Boundary terms in a cluster bound for the Hubbard model on a chain with four-rings and five sites per cell at n = 1

Spin-½ electrons move on an infinite one-dimensional lattice with sites A, B, C, D and E in each cell. Each cell's bonds, with the far end's cell offset in brackets, are of four types:
  α: A–B, A–C(1)
  β: B–D, C–D
  γ: B–E, C–E
  δ: B–E(1), E–C(1)
Coordination numbers are 2 for A and D, and 4 for B, C and E.

  H = −Σ_bonds t T_ij + Σ_sites (U/2) q_i²,

with T_ij = Σ_σ (c†_iσ c_jσ + h.c.) and q_i = n_i − 1. Here t = 1 and U = 10. There is n = 1 electron per site, and e is the ground-state energy per site.

Take the clusters I = A0 B0 E0 C1 and II = B0 C0 D0 E0, with sites numbered 1 to 4 in that order. Sites are named by position, so B1 is site B of cell 1. Which equalities between the means of equivalent operators raise their lower bound on e most, starting from equal weights?

Bounds are rounded outwards (lower ones down, upper ones up). Gaps and percentages come from the printed numbers.

Averaging a ground state over the lattice's symmetries keeps its energy and gives equivalent terms equal means. The equivalent sites are B ~ C. So if a cluster operator h has the same total coefficient, for each type of term, as one cell of H, then 5e = ⟨h⟩, which is at least the lowest level λ of h over all sectors of particle number and Sᶻ. Particle–hole symmetry makes a chemical potential unnecessary. A cluster's means refer to the lowest state of h, or to a mixture if there are several. Cluster I has the bonds α 12 14, γ 23, δ 34. Cluster II has the bonds β 13 23, γ 14 24. Equal weights on all their symmetric copies give
  h on I = −(T_12 + T_14 + T_23) − 2 T_34 + 5 q_1² + (10/3)(q_2² + q_3² + q_4²),
  h on II = −(T_13 + T_23) − 0.5(T_14 + T_24) + (5/3)(q_1² + q_2² + q_4²) + 5 q_3²,
and, adding the two λ, e ≥ −0.7360. The largest sector has 36 states. Some of the means that should agree are (uncertified)
  q_2² in I 0.056, q_4² in I 0.178, q_1² in II 0.084;
  q_3² in I 0.182, q_4² in II 0.069;
  T_12 in I 0.727, T_14 in I 0.233;
  T_23 in I 0.300, T_14 in II 0.580.

Upper bounds come from trial states. Uncorrelated sites, filled at random so as to minimize just the on-site terms, have energy 0. A Hartree–Fock state (local spins up to 0.48, a net spin of 0.10 per site) gives e ≤ −0.3065. Matrix-product states of bond dimension 16, 40 and 100 give e ≤ −0.3514, −0.3574 and −0.3577, the last with Sᶻ = 1/2 per cell. A gap is the distance from a lower bound to −0.3577, relative to the energy 0.3577 gained over the uncorrelated sites.

If operators F and G are equivalent in the lattice, a multiple of F − G may be added to h, and the best one forces ⟨F⟩ = ⟨G⟩. Below, operators are averaged over the permutations generated by (1 2) in II. We write S_i for the spin at i and Y_ij = Σ_σ (c†_iσ c_jσ + h.c.)(n_i,−σ − n_j,−σ)². For the five types of operator whose means disagree most, among simple ones on up to three orbitals, imposing just the most violated relation gives
  S_1·S_4 in I − S_1·S_2 in I, with mean 0.534: e ≥ −0.6989;
  Y_12 in I − Y_14 in I, with mean 0.517: e ≥ −0.7190;
  T_12 in I − T_14 in I, with mean 0.494: e ≥ −0.7223;
  Y_14 in II − Y_23 in I, with mean 0.322: e ≥ −0.7262;
  S_2·S_3 in I − S_1·S_4 in II, with mean 0.316: e ≥ −0.7160.
Each step below makes such trials and keeps the best, reoptimizing all coefficients. An arrow is a translation, and ~ another symmetry.
step | F | G | their sites | ⟨F⟩, ⟨G⟩ before | both after | lower bound | its rise as a share of the starting gap
1 | S_1·S_4 in I | S_1·S_2 in I | A0 C1 ~ A0 B0 | −0.141, −0.675 | −0.235 | −0.6989 | 10%
2 | q_4² in I | q_2² in I | C1 ~ B0 | 0.175, 0.049 | 0.107 | −0.6778 | 5.6%
3 | q_3² in I | q_4² in II | E0 → E0 | 0.151, 0.069 | 0.122 | −0.6672 | 2.8%
4 | Y_12 in I | Y_14 in I | A0 B0 ~ A0 C1 | 0.687, 0.401 | 0.513 | −0.6585 | 2.3%
5 | q_1² in II | q_4² in I | B0 ~ C1 | 0.108, 0.091 | 0.099 | −0.6554 | 0.8%
6 | T_14 in I | T_12 in I | A0 C1 ~ A0 B0 | 0.534, 0.521 | 0.526 | −0.6550 | 0.1%
7 | T_23 in I | T_14 in II | B0 E0 → B0 E0 | 0.804, 0.777 | 0.780 | −0.6549 | 0.03%
8 | Y_14 in II | Y_23 in I | B0 E0 → B0 E0 | 0.789, 0.752 | 0.769 | −0.6515 | 0.9%
9 | q_4² T_12 in I | q_2² T_14 in I | C1 A0 B0 ~ B0 A0 C1 | 0.024, 0.021 | 0.022 | −0.6515 | 0%

At step 2 the largest mismatch, 0.272 between S_2·S_3 in I and S_1·S_4 in II, would have gained 0.0081, against 0.0211 for the one kept. Steps 1, 4, 8 and 9 bring in operators that h did not contain. Rounded to three decimals, the final certificate adds to h
  0.225(S_1·S_4 in I − S_1·S_2 in I) + 3.315(q_4² in I − q_2² in I) + 1.538(q_3² in I − q_4² in II) + 0.883(Y_12 in I − Y_14 in I) + 1.302(q_1² in II − q_4² in I) + 0.576(T_14 in I − T_12 in I) + 0.892(T_23 in I − T_14 in II) + 0.863(Y_14 in II − Y_23 in I) + 0.051(q_4² T_12 in I − q_2² T_14 in I).
With 0, 1, 2, … electrons the lowest levels are about 15.24, 8.04, 2.00, −2.066, −2.066, −2.066, 2.00, 8.04, 15.24 on I; 9.76, 4.10, 0.69, −1.191, −1.191, −1.191, 0.69, 4.10, 9.76 on II. The proved minima give e ≥ [−2.0665 − 1.1913]/5 ≥ −0.6516. A separate certificate, not shown, has less rounded coefficients, and its own minima over all particle numbers give −0.6515.

Optimizing the weights of H's terms imposes 5 relations and gives −0.6591. Whole families, with P_ij = c†_i↑ c†_i↓ c_j↓ c_j↑ + h.c. and X_ij = Σ_σ (c†_iσ c_jσ + h.c.)(n_i,−σ − ½), add to that:
family | more relations | lower bound | share of that gap closed
+ Y_ij | 2 | −0.6536 | 1.8%
+ X_ij | 1 | −0.6559 | 1.1%
+ S_i·S_j | 2 | −0.6561 | 1.0%
+ P_ij | 2 | −0.6588 | 0.1%
+ q_k² S_i·S_j | 1 | −0.6589 | 0.1%
+ q_i² q_j² | 2 | −0.6589 | 0.1%
+ q_i q_j | 2 | −0.6589 | 0.1%
+ the families on up to two orbitals together | 11 | −0.6515 | 2.5%
+ the families on up to three orbitals together | 13 | −0.6509 | 2.7%
The single families' largest mismatches at the optimized weights are Y_14 in II 0.778 against Y_23 in I 0.744; X_24 in I 0.098 against X_42 in I 0.077; S_1·S_4 in I −0.393 against S_1·S_2 in I −0.505; P_14 in I 0.026 against P_12 in I 0.025; q_2² S_1·S_4 in I −0.047 against q_4² S_1·S_2 in I −0.050; q_1² q_4² in I 0.029 against q_1² q_2² in I 0.028; q_1 q_2 in I −0.025 against q_1 q_4 in I −0.026.
The family q_k² T_ij, with one relation, gains next to nothing alone and has no row. The last row took 0.2 s from a warm start, and the nine chosen relations reach 99.3% of its gain over their starting point.

The gap 0.2932 of the best bound splits among the terms of H by the difference of their uncertified means:
term | coefficient per site | mean in the bound | in the best trial state | part of the gap
q_i² on A | 1 | 0.0619 | 0.0425 | −0.0194
q_i² on B and C | 2 | 0.0964 | 0.0763 | −0.0402
q_i² on D | 1 | 0.0691 | 0.0451 | −0.0240
q_i² on E | 1 | 0.1261 | 0.0701 | −0.0560
T_ij on α bonds | −0.4 | 0.5552 | 0.4430 | 0.0449
T_ij on β bonds | −0.4 | 0.5875 | 0.4615 | 0.0504
T_ij on γ bonds | −0.4 | 0.7908 | 0.3744 | 0.1666
T_ij on δ bonds | −0.4 | 0.8182 | 0.3911 | 0.1708
These approximate parts add up to 0.2931.

Result: −0.6509 ≤ e ≤ −0.3577, a gap of 82%. The lower bound comes from adding the families on up to three orbitals together, by a separate certificate that is not shown. The best mean-field energy found, −0.3065, is too high by 0.0512 to 0.3444.